A moment bootstrap for the Hubbard model with exchange on a two-dimensional net with four-rings, hexagons and three sites per cell at n = 1

Spin-½ electrons move on an infinite two-dimensional lattice with sites A, B and C in each cell. Each cell's bonds, with the far end's cell offset in brackets, are of three types:
  α: A–C, C–A(1,0)
  β: B–C, B–C(1,0)
  γ: B–C(0,1)
Coordination numbers are 2 for A, 3 for B, and 5 for C.

  H = Σ_bonds [−t T_ij + J S_i·S_j] + Σ_sites (U/2) q_i²,

with T_ij = Σ_σ (c†_iσ c_jσ + h.c.), q_i = n_i − 1 and S_i the spin at i. Here t = 1, J = 0.5 and U = 4. There is n = 1 electron per site, and e is the ground-state energy per site. Which families of operators raise the lower bound on e most?

Bounds on e are rounded outwards (lower ones down, upper ones up). Gaps and percentages come from the rounded bounds.

For any operators O_a, the matrix ⟨O_a† O_b⟩ is positive semidefinite. The expectation values (moments) of a ground state averaged over the symmetries of H, particle–hole included, obey this. So the least energy of all symmetric moments that do, and that have the given density, is a lower bound, which a sum of squares certifies. Sites are named by position, so B10 is site B of cell (1,0). The equations of motion
  [c↑(A10), H] = −[c↑(C00) + c↑(C10)] + 4(n↓(A10) − ½) c↑(A10) + 0.25([S(C00) + S(C10)]·σ c(A10))↑,
  [c↑(B00), H] = 4(n↓(B00) − ½) c↑(B00) − [c↑(C00) + c↑(C01) + c↑(C10)] + 0.25([S(C00) + S(C01) + S(C10)]·σ c(B00))↑,
  [c↑(C11), H] = −[c↑(B01) + c↑(B10) + c↑(A11) + c↑(B11) + c↑(A21)] + 4(n↓(C11) − ½) c↑(C11) + 0.25([S(B01) + S(B10) + S(A11) + S(B11) + S(A21)]·σ c(C11))↑
suggest which O to try, with σ the Pauli matrices.

Positive density matrices on single bonds, kept throughout, give e ≥ −2.8950. At that optimum the amplitudes g = ⟨c†_i↑ c_j↑⟩ around site C have Σg² = 5 × 0.4652² ≈ 1.082, above Pauli's limit ⟨n↑⟩(1 − ⟨n↑⟩) = 0.500 × 0.500 ≈ 0.250. Operators are taken from windows: those of radius 0 to 2, counted in bonds, around the site C00 hold 1, 6 and 12 sites. Taking as O every c_i and c†_i in the largest window gives −1.9772. That optimum has Σg² = 5 × 0.2236² ≈ 0.250. The site is empty, spin up, spin down or doubly occupied with probabilities 0.0264, 0.4736, 0.4736 and 0.0264, for which Cauchy–Schwarz allows 0.4736(√0.0264 + √0.0264)² ≈ 0.050, so no state has these moments. Adding b_iσ = (2n_i,−σ − 1)c_iσ gives −1.4036. With windows of radius 0, 1 and 2 this bound is −2.8950, −1.5284 and −1.4036.

Upper bounds come from trial states. Uncorrelated sites, filled at random so as to minimize just the on-site terms, have energy 0. A Hartree–Fock state (local spins up to 0.43, a net spin of 0.17 per site) gives e ≤ −0.8311. Separate strips holding 9/10 of the bonds, in matrix-product states of bond dimension 120, give e ≤ −0.8471. A gap is the distance from a lower bound to −0.8471, relative to the energy 0.8471 gained over the uncorrelated sites.

Each round now tries every remaining family and keeps the best. One-site operators fill the window of radius 2, and the others that of radius 1, which has 5 bonds. Here a pair i, j is a bond; a triple i, j, k is any three connected sites; l is two bonds from i. Adjoints and all spin components are included. The 4-site ρ is the density matrix of the sites B00 B01 C01 A11. A ground state also has ⟨[H, O]⟩ = 0, which is tried for number-conserving O of low degree whose equation needs no new moments. Each entry is the rise of the rounded lower bound, in percent of the distance 0.5565 from −1.4036 to the upper bound, and 0 stands for anything under 0.05.
family | new moments at first | round 1 | round 2 | round 3 | round 4 | round 5 | round 6
{n_i, n_i², S_i, c†_i c_j} | 109 | 21.8 | 0 | 0 | 0 | 0 | 0
{c_i c_i, c_i c_j} | 34 | 0 | 0 | 0 | 0 | 0 | 0
q_i c_j | 61 | 6.7 | 0.4 | 0.4 | 0.3 | 0.4 | 0.6
S_i c_j | 61 | 54.2 | kept | kept | kept | kept | kept
c†_i c_j c_j | 57 | 0.2 | 0.4 | 0.6 | 0.2 | 0.4 | 0.3
{c†_i b_j, b†_i b_j} | 46 | 0 | 0 | 0 | 0 | 0 | 0
S_i b_j | 61 | 42.8 | 2.8 | 1.9 | kept | kept | kept
c†_i c_j c_k | 379 | 29.9 | 4.9 | 1.5 | 1.0 | kept | kept
c†_i c_l | 84 | 0 | 0 | 0 | 0 | 0 | 0
c_i c_l | 62 | 0 | 0 | 0 | 0 | 0 | 0
q_i c_l | 90 | 0.2 | 0.5 | 0.5 | 0.4 | 0.7 | kept
S_i S_l | 37 | 0 | 0 | 0 | 0 | 0 | 0
4-site ρ | 456 | 40.0 | 5.3 | kept | kept | kept | kept
⟨[H, O]⟩ = 0 | 0 | no equations | 0 | 0 | 0 | 0 | 0
Most of what S_i b_j offered in round 1 is also supplied by S_i c_j. Most of what 4-site ρ offered in round 1 is also supplied by S_i c_j.

In the ladder each row adds to those above it. The last columns are some uncertified means at one optimum. Sums and limits use their unrounded values.
added | moments | largest matrix | seconds for this solve alone | lower bound | gap | q_i² on A | q_i² on B | T_ij on α | T_ij on β | T_ij on γ | Σg² | its Cauchy–Schwarz limit
bonds only | 21 | 4 | <0.1 | −2.8950 | 242% | 0.317 | 0.317 | 1.861 | 1.861 | 1.861 | 1.082 | 0.216
c_i | 31 | 12 | <0.1 | −1.9772 | 133% | 0.053 | 0.053 | 0.894 | 0.894 | 0.894 | 0.250 | 0.050
b_i | 61 | 24 | <0.1 | −1.4036 | 66% | 0.093 | 0.139 | 0.729 | 0.699 | 0.776 | 0.165 | 0.169
S_i c_j | 122 | 34 | <0.1 | −1.1021 | 30% | 0.102 | 0.143 | 0.752 | 0.713 | 0.807 | 0.175 | 0.200
4-site ρ | 560 | 36 | 0.4 | −1.0725 | 27% | 0.110 | 0.149 | 0.738 | 0.706 | 0.865 | 0.177 | 0.202
S_i b_j | 599 | 44 | 0.7 | −1.0618 | 25% | 0.117 | 0.157 | 0.738 | 0.717 | 0.847 | 0.177 | 0.201
c†_i c_j c_k | 966 | 104 | 2 | −1.0561 | 25% | 0.117 | 0.159 | 0.740 | 0.719 | 0.855 | 0.179 | 0.203
q_i c_l | 1177 | 124 | 2 | −1.0524 | 24% | 0.116 | 0.159 | 0.734 | 0.710 | 0.863 | 0.177 | 0.202
q_i c_j | 1206 | 134 | 2 | −1.0492 | 24% | 0.117 | 0.158 | 0.734 | 0.707 | 0.857 | 0.176 | 0.201
A spin with five neighbours has Σ_j S_i·S_j ≥ −1.75. In the row 'b_i', site C holds a spin with probability 0.785, which allows −1.374, yet the sum is −2.943. The later rows respect this to 0.01 at that site.

From the bound −1.0492 after round 6, leaving out c_i costs 0.0846; b_i costs 0.0809; S_i c_j costs 0.0103; c†_i c_j c_k costs 0.0073; S_i b_j costs 0.0060; q_i c_l costs 0.0047; 4-site ρ costs 0.0043; q_i c_j costs 0.0032.

The gap 0.2021 of the best bound splits among the terms of H by the difference of their uncertified means:
term | coefficient per site | mean in the bound | in the best trial state | part of the gap
q_i² on A | 2/3 | 0.1167 | 0.1182 | 0.001
q_i² on B | 2/3 | 0.1579 | 0.1384 | −0.013
q_i² on C | 2/3 | 0.2792 | 0.2245 | −0.036
T_ij on α bonds | −2/3 | 0.7336 | 0.6714 | 0.041
S_i·S_j on α bonds | 1/3 | −0.2078 | −0.2534 | −0.015
T_ij on β bonds | −2/3 | 0.7070 | 0.6437 | 0.042
S_i·S_j on β bonds | 1/3 | −0.1966 | −0.2326 | −0.012
T_ij on γ bonds | −1/3 | 0.8566 | 0.3359 | 0.174
S_i·S_j on γ bonds | 1/6 | −0.2252 | −0.1038 | 0.020

Result: −1.0492 ≤ e ≤ −0.8471, a gap of 24%. The best mean-field energy found, −0.8311, is too high by 0.0160 to 0.2181.